Density-matrix bounds for trioxidane (HOOOH) as it twists about O1–O2, (6e, 6o)

The model geometry is C2, with these bond lengths in Å: O1–O2, O2–O3 1.40; O1–H1, O3–H2 0.97. Angles: O3–O2–O1 108°, H1–O1–O2 103°. Dihedral: O3–O2–O1–H1 82°. From there the two halves turn rigidly about O1–O2, until the dihedral H1–O1–O2–O3 is θ = 0°, 30°, 60°, 90°, 120°, 150° and 180°. At each point H is the Coulomb Hamiltonian of 6 electrons in the 6 natural orbitals of a singlet CASSCF/cc-pVDZ solution, with 10 inner orbitals kept full. This finite model is defined by its integrals in double precision, and its lower bounds say nothing about the continuum.

Orbitals at 90° (main atomic weights):
1: σ(O1–H1); O1 2p 65%, H1 1s 29%
2: σ(O1–O2); O2 2p 51%, O1 2p 44%
3: σ(O2–O3); O3 2p 47%, O2 2p 46%
4: σ*(O–O); O2 2p 33%, O3 2p 25%, O1 2p 22%
5: σ*(O–O); O2 2p 50%, O1 2p 21%
6: σ*(O1–H1); H1 1s 60%, O1 2p 22%, non-valence 10%

E(θ) is H's lowest singlet eigenvalue, in millihartree (mEh) from −225.557 hartree. The correlation energy will mean its depth below the restricted Hartree–Fock solution of H that is reached from Φ, the closed-shell determinant of these orbitals with most weight in that state. How do the lower bounds hold up along this path, and do MP2 or coupled cluster fall below them?

Energy bounds are rounded outwards (lower ones down, upper ones up), and MP2, CCSD and CCSD(T) energies towards E. The bounds' gaps, and the percentages that follow, come from the printed numbers.

⟨H⟩ is linear in the one- and two-electron density matrices (the moments), so its minimum under conditions that every state obeys is a lower bound, here certified in interval arithmetic. The minimizing moments are called the optimum. With annihilators a, occupations n = a†a and their total N, ⟨B†B⟩ ≥ 0 for any linear combination B of monomials aa (D), a†a† (Q) or a†a (G). For aaa (T1) or a†aa (T2), the three-electron terms cancel in ⟨B†B + BB†⟩ ≥ 0. The moments are spin-invariant, and obey the sum rules ⟨X(N − 6)⟩ = ⟨XS_z⟩ = 0 for X = 1 or a†a.

Full CI gives the trial state Ψ, which is numerically exact, so the gaps below are the lower bounds' own slack.
θ | natural occupations | weight of Φ | correlation energy | E ≤
0° | 1.98 1.94 1.94 0.06 0.05 0.02 | 0.93 | 118 | −107.834
30° | 1.98 1.94 1.94 0.06 0.05 0.02 | 0.93 | 118 | −113.232
60° | 1.98 1.94 1.94 0.06 0.05 0.02 | 0.93 | 119 | −118.025
90° | 1.98 1.94 1.94 0.06 0.05 0.02 | 0.93 | 119 | −118.772
120° | 1.98 1.94 1.94 0.06 0.05 0.02 | 0.93 | 119 | −115.785
150° | 1.98 1.94 1.94 0.06 0.05 0.02 | 0.93 | 119 | −111.893
180° | 1.98 1.94 1.94 0.06 0.05 0.02 | 0.93 | 119 | −110.102

Lower bounds, with each gap as a share of the correlation energy:
θ | DQ | DQG | DQG+T1 | DQG+T1+T2
0° | −398 (246%) | −113.61 (4.9%) | −109.451 (1.4%) | −108.149 (0.27%)
30° | −398 (241%) | −118.81 (4.7%) | −114.797 (1.3%) | −113.538 (0.26%)
60° | −397 (234%) | −123.28 (4.4%) | −119.500 (1.2%) | −118.315 (0.24%)
90° | −391 (229%) | −123.91 (4.3%) | −120.195 (1.2%) | −119.046 (0.23%)
120° | −381 (223%) | −121.17 (4.5%) | −117.245 (1.2%) | −116.063 (0.23%)
150° | −372 (219%) | −117.72 (4.9%) | −113.432 (1.3%) | −112.181 (0.24%)
180° | −370 (218%) | −116.13 (5.1%) | −111.683 (1.3%) | −110.395 (0.25%)
mean seconds | 0.07 | 0.2 | 0.3 | 1.8

Next is the DQG optimum, uncertified. An eigenvalue is the least value of a condition's mean square over B with coefficients of norm 1 (– if above −10⁻⁵).
θ | DQG gap | largest difference from Ψ's occupations | T1 eigenvalue | T2 eigenvalue | gap closed by T1
0° | 5.776 | 0.0068 | −0.0056 | −0.0083 | 72%
30° | 5.578 | 0.0067 | −0.0054 | −0.0081 | 72%
60° | 5.255 | 0.0065 | −0.0051 | −0.0078 | 72%
90° | 5.138 | 0.0057 | −0.0050 | −0.0077 | 72%
120° | 5.385 | 0.0054 | −0.0049 | −0.0078 | 73%
150° | 5.827 | 0.0058 | −0.0049 | −0.0080 | 74%
180° | 6.028 | 0.0064 | −0.0050 | −0.0081 | 74%

At 0°, Ψ has the leading weights |222000⟩ 0.933, |211110⟩ 0.014, |202200⟩ 0.0096 (digits are occupations of that point's natural orbitals, in order). The DQG optimum violates T2, for example on orbitals 2 [σ(O1–O2)], 3 [σ(O2–O3)] and 4, 5 [σ*(O–O)]. Take B₁ = a†₃↓a₅↑a₂↑ and B₂ = a†₃↓a₄↑a₃↑ (braces are anticommutators).
rounded mean of | Ψ | DQG
{B₁†, B₁} = n₂↑(1−n₃↓)n₅↑ + (1−n₂↑)n₃↓(1−n₅↑) = n₃↓ − n₂↑n₃↓ + n₂↑n₅↑ − n₃↓n₅↑ | 0.0229 | 0.0266
{B₂†, B₂} = n₃↑(1−n₃↓)n₄↑ + (1−n₃↑)n₃↓(1−n₄↑) | 0.0105 | 0.0071
{B₁†, B₂} = [(1−n₃↓) + n₃↓]a†₂↑a†₅↑a₄↑a₃↑ = a†₂↑a†₅↑a₄↑a₃↑ | −0.0151 | −0.0166
In the last column the cross term's size exceeds the Cauchy–Schwarz limit √(0.0266×0.0071) = 0.0137. For B = B₁ + 2B₂, ⟨B†B + BB†⟩ = 0.0266 + 4×0.0071 − 4×0.0166 = −0.0114, against 0.0045 in Ψ. Alone, this 2×2 block, the better of two tried, gives E ≥ −113.13, closing 8.3% of the gap.

At 90°, Ψ has the leading weights |222000⟩ 0.932, |220110⟩ 0.0093, |202200⟩ 0.0093. The DQG optimum violates T2, for example on orbitals 2 [σ(O1–O2)], 3 [σ(O2–O3)] and 4, 5 [σ*(O–O)]. Take B₁ = a†₂↓a₄↓a₃↑ and B₂ = a†₃↓a₅↓a₃↑.
rounded mean of | Ψ | DQG
{B₁†, B₁} = (1−n₂↓)n₃↑n₄↓ + n₂↓(1−n₃↑)(1−n₄↓) = n₂↓ − n₂↓n₃↑ − n₂↓n₄↓ + n₃↑n₄↓ | 0.0272 | 0.0274
{B₂†, B₂} = n₃↑(1−n₃↓)n₅↓ + (1−n₃↑)n₃↓(1−n₅↓) | 0.0062 | 0.0035
{B₁†, B₂} = −[n₃↑ + (1−n₃↑)]a†₃↓a†₄↓a₅↓a₂↓ = −a†₃↓a†₄↓a₅↓a₂↓ | 0.0114 | 0.0134
In the last column the cross term's size exceeds the Cauchy–Schwarz limit √(0.0274×0.0035) = 0.0098. For B = B₁ − 2B₂, ⟨B†B + BB†⟩ = 0.0274 + 4×0.0035 − 4×0.0134 = −0.0122, against 0.0064 in Ψ. Alone, this 2×2 block gives E ≥ −123.65, closing 5.1% of the gap.

That optimum also violates T1, for example on orbitals 2 [σ(O1–O2)], 3 [σ(O2–O3)] and 4 [σ*(O–O)]. Take B₁ = a₄↑a₂↓a₂↑ and B₂ = a₄↑a₃↓a₂↑.
rounded mean of | Ψ | DQG
{B₁†, B₁} = n₂↑n₂↓n₄↑ + (1−n₂↑)(1−n₂↓)(1−n₄↑) = 1 − n₂↑ − n₂↓ − n₄↑ + n₂↑n₂↓ + n₂↑n₄↑ + n₂↓n₄↑ | 0.0205 | 0.0156
{B₂†, B₂} = n₂↑n₃↓n₄↑ + (1−n₂↑)(1−n₃↓)(1−n₄↑) | 0.0030 | 0.0030
{B₁†, B₂} = [n₂↑n₄↑ − (1−n₂↑)(1−n₄↑)]a†₂↓a₃↓ = −(1 − n₂↑ − n₄↑)a†₂↓a₃↓ | −0.0070 | −0.0092
In the last column the cross term's size exceeds the Cauchy–Schwarz limit √(0.0156×0.0030) = 0.0068. For B = B₁ + 2B₂, ⟨B†B + BB†⟩ = 0.0156 + 4×0.0030 − 4×0.0092 = −0.0092, against 0.0045 in Ψ. Alone, this 2×2 block gives E ≥ −123.83, closing 1.6% of the gap.

At 180°, where the DQG gap is largest in mEh, Ψ has the leading weights |222000⟩ 0.932, |211110⟩ 0.021, |220200⟩ 0.013. The DQG optimum violates T2, for example on orbitals 2 [σ(O–O)], 3 [σ(O2–O3)] and 4, 5 [σ*(O–O)]. Take B₁ = a†₂↓a₅↑a₃↑ and B₂ = a†₂↓a₄↑a₂↑.
rounded mean of | Ψ | DQG
{B₁†, B₁} = (1−n₂↓)n₃↑n₅↑ + n₂↓(1−n₃↑)(1−n₅↑) = n₂↓ − n₂↓n₃↑ − n₂↓n₅↑ + n₃↑n₅↑ | 0.0246 | 0.0296
{B₂†, B₂} = n₂↑(1−n₂↓)n₄↑ + (1−n₂↑)n₂↓(1−n₄↑) | 0.0136 | 0.0095
{B₁†, B₂} = [(1−n₂↓) + n₂↓]a†₃↑a†₅↑a₄↑a₂↑ = a†₃↑a†₅↑a₄↑a₂↑ | 0.0175 | 0.0191
In the last column the cross term's size exceeds the Cauchy–Schwarz limit √(0.0296×0.0095) = 0.0168. For B = B₁ − 2B₂, ⟨B†B + BB†⟩ = 0.0296 + 4×0.0095 − 4×0.0191 = −0.0088, against 0.0090 in Ψ. Alone, this 2×2 block gives E ≥ −115.82, closing 5.1% of the gap.

That optimum also violates T1, for example on orbitals 2 [σ(O–O)], 3 [σ(O2–O3)] and 4, 5 [σ*(O–O)]. Take B₁ = a₅↑a₃↓a₃↑ and B₂ = a₄↑a₃↓a₂↑.
rounded mean of | Ψ | DQG
{B₁†, B₁} = n₃↑n₃↓n₅↑ + (1−n₃↑)(1−n₃↓)(1−n₅↑) = 1 − n₃↑ − n₃↓ − n₅↑ + n₃↑n₃↓ + n₃↑n₅↑ + n₃↓n₅↑ | 0.0251 | 0.0307
{B₂†, B₂} = n₂↑n₃↓n₄↑ + (1−n₂↑)(1−n₃↓)(1−n₄↑) | 0.0131 | 0.0094
{B₁†, B₂} = [n₃↓ + (1−n₃↓)]a†₃↑a†₅↑a₄↑a₂↑ = a†₃↑a†₅↑a₄↑a₂↑ | 0.0175 | 0.0191
In the last column the cross term's size exceeds the Cauchy–Schwarz limit √(0.0307×0.0094) = 0.0170. For B = B₁ − 2B₂, ⟨B†B + BB†⟩ = 0.0307 + 4×0.0094 − 4×0.0191 = −0.0081, against 0.0075 in Ψ. Alone, this 2×2 block gives E ≥ −115.87, closing 4.3% of the gap.

MP2, CCSD (iterated from the CISD amplitudes) and CCSD(T) are floating-point values for the same H, on the restricted Hartree–Fock solution that Φ relaxes to.
θ | HOMO–LUMO gap (hartree) | MP2 | CCSD | CCSD(T)
0° | 1.07 | −75.2 | −107.19 | −107.53
30° | 1.08 | −80.5 | −112.62 | −112.94
60° | 1.09 | −85.1 | −117.46 | −117.74
90° | 1.09 | −85.7 | −118.24 | −118.50
120° | 1.08 | −82.8 | −115.26 | −115.51
150° | 1.08 | −79.1 | −111.35 | −111.61
180° | 1.07 | −77.3 | −109.55 | −109.81
All the values shown lie above the upper bounds, and so above E.

One point's lower bound and another's upper bound enclose E(0°) − E(90°), which the trial energies put at 10.938.
conditions | at least | at most | width over that
DQG | −113.61 − (−118.772) = 5.162 | −107.834 − (−123.91) = 16.076 | 99.8%
DQG+T1 | −109.451 − (−118.772) = 9.321 | −107.834 − (−120.195) = 12.361 | 28%
DQG+T1+T2 | −108.149 − (−118.772) = 10.623 | −107.834 − (−119.046) = 11.212 | 5.4%
DQG+T1+T2 proves that 90° is the lowest of these points in this orbital space, whereas DQG+T1 cannot rule out 60°.